Adding strictly correlated electrons to 6 sites of a Lieb lattice

A finite lattice model has any number of electrons, at most two per site. The sites are A (2,0), B (0,1), C (1,1), D (2,1), E (3,1), F (2,2):

      A
  B C D E
      F

The gate-screened pair energy 120(1/r − 1/√(r² + 16)) is rounded to w = 91, 57, 33, 27, 16 at squared distances r² = 1, 2, 4, 5, 9. A pair on one site has w = 180. For 0 ≤ x ≤ 1 the mean occupations are ρ = A x, B 1.1, C 0.3, D 1, E x, F 0.2. A plan is a mixture of configurations (lists of occupied sites) with these means, and V(x) is the least mean repulsion of any plan.

The pair energies are
    A   B   C   D   E   F
A 180  27  57  91  57  33
B     180  91  33  16  27
C         180  91  33  57
D             180  91  91
E                 180  57
F                     180

Lower bounds. For a potential u on the sites, let c be the least of repulsion minus summed u over the 729 configurations. Averaging over a plan gives V(x) ≥ c + Σ u_i ρ_i(x), a line of slope u_A + u_E. Each u below is optimal at the stated x, and a configuration that attains c is in brackets.
1. At x = 0, u = (118, 213, 182, 182, 107, 118) has c = 151 − 513 = −362 (ABD) and Σuρ = 494.5 + 225x, so V ≥ 132.5 + 225x.
2. At x = 1, u = (232, 256, 272, 340, 221, 208) has c = 571 − 1305 = −734 (ABBDE) and Σuρ = 744.8 + 453x, so V ≥ 10.8 + 453x.
3. Lines 1 and 2 cross at x ≈ 0.53, where u = (175, 229, 215, 249, 164, 151) has c = 281 − 783 = −502 (ABCE) and Σuρ = 595.6 + 339x, so V ≥ 93.6 + 339x.
4. Lines 1 and 3 cross at x ≈ 0.34, where u = (151, 229, 215, 225, 140, 151) has c = 281 − 735 = −454 (ABCE) and Σuρ = 571.6 + 291x, so V ≥ 117.6 + 291x.
5. Lines 2 and 3 cross at x ≈ 0.73, where u = (215, 256, 255, 289, 180, 167) has c = 571 − 1196 = −625 (ABBDE) and Σuρ = 680.5 + 395x, so V ≥ 55.5 + 395x.
6. Lines 1 and 4 cross at x ≈ 0.23, where u = (134, 229, 198, 198, 123, 134) has c = 151 − 561 = −410 (ABD) and Σuρ = 536.1 + 257x, so V ≥ 126.1 + 257x.
7. Lines 3 and 5 cross at x ≈ 0.68, where u = (186, 240, 226, 260, 164, 151) has c = 391 − 926 = −535 (ABBD) and Σuρ = 622 + 350x, so V ≥ 87 + 350x.
8. Lines 2 and 5 cross at x ≈ 0.77, where u = (232, 256, 272, 316, 197, 184) has c = 571 − 1257 = −686 (ABBDE) and Σuρ = 716 + 429x, so V ≥ 30 + 429x.

Upper bounds. At both ends, and wherever the highest line changes, a plan attains it:
x = 0: 0.4 BD + 0.3 BCD + 0.2 BDF + 0.1 BBD costs 0.4·33 + 0.3·215 + 0.2·151 + 0.1·246 = 132.5.
Lines 1 and 6, x = 6.4/32 = 0.2: 0.3 BCD + 0.2 ABD + 0.2 BDE + 0.2 BDF + 0.1 BBD costs 0.3·215 + 0.2·151 + 0.2·140 + 0.2·151 + 0.1·246 = 177.5.
Lines 6 and 4, x = 8.5/34 = 0.25: 0.3 BCD + 0.25 ABD + 0.2 BDF + 0.15 BDE + 0.1 BBDE costs 0.3·215 + 0.25·151 + 0.2·151 + 0.15·140 + 0.1·369 = 190.35.
Lines 4 and 3, x = 24/48 = 0.5: 0.3 ABD + 0.3 BCDE + 0.2 ABDF + 0.1 BBDE + 0.1 BDE costs 0.3·151 + 0.3·355 + 0.2·302 + 0.1·369 + 0.1·140 = 263.1.
Lines 3 and 7, x = 6.6/11 = 0.6: 0.3 BCDE + 0.2 ABD + 0.2 ABDE + 0.2 ABDF + 0.1 BBDE costs 0.3·355 + 0.2·151 + 0.2·315 + 0.2·302 + 0.1·369 = 297.
Lines 7 and 5, x = 31.5/45 = 0.7: 0.4 ABDE + 0.3 BCDE + 0.2 ABDF + 0.1 ABBD costs 0.4·315 + 0.3·355 + 0.2·302 + 0.1·391 = 332.
Lines 5 and 8, x = 25.5/34 = 0.75: 0.4 ABDE + 0.25 BCDE + 0.2 ABDF + 0.1 ABBDE + 0.05 ABCD costs 0.4·315 + 0.25·355 + 0.2·302 + 0.1·571 + 0.05·390 = 351.75.
Lines 8 and 2, x = 19.2/24 = 0.8: 0.4 ABDE + 0.2 ABDF + 0.2 BCDE + 0.1 ABBDE + 0.1 ABCDE costs 0.4·315 + 0.2·302 + 0.2·355 + 0.1·571 + 0.1·587 = 373.2.
x = 1: 0.4 ABDE + 0.3 ABCDE + 0.2 ABDEF + 0.1 ABBDE costs 0.4·315 + 0.3·587 + 0.2·523 + 0.1·571 = 463.8.
Mixing neighbouring plans attains it in between, so V is exact throughout. Its greatest sag below its end-to-end chord is 35.05, and relative to that the largest gap was 63% with 2 lines, 22% with 3, 7.3% with 4, 2.5% with 5 or 6 and 2.0% with 7.

At a kink two potentials are optimal, so their difference stops a combination of counts n from fluctuating:
x | slope | in every optimal plan
0.2 | 225 → 257 | n(ABCDEF) = 3
0.25 | 257 → 291 | 27n(D) + 17n(ACEF) = 44
0.5 | 291 → 339 | n(ADE) = 2
0.6 | 339 → 350 | n(ABCD) = 3
0.7 | 350 → 395 | 29n(ACD) + 16n(BEF) = 90
0.75 | 395 → 429 | 27n(D) + 17n(ACEF) = 61
0.8 | 429 → 453 | n(DEF) = 2
For any bias b between 291 and 339, V(x) − bx is least at x = 0.5. Of the slope's overall rise of 228, the kinks where the total number is sharp carry 32 at x = 0.2 (three electrons) and 45 at x = 0.7 (four electrons).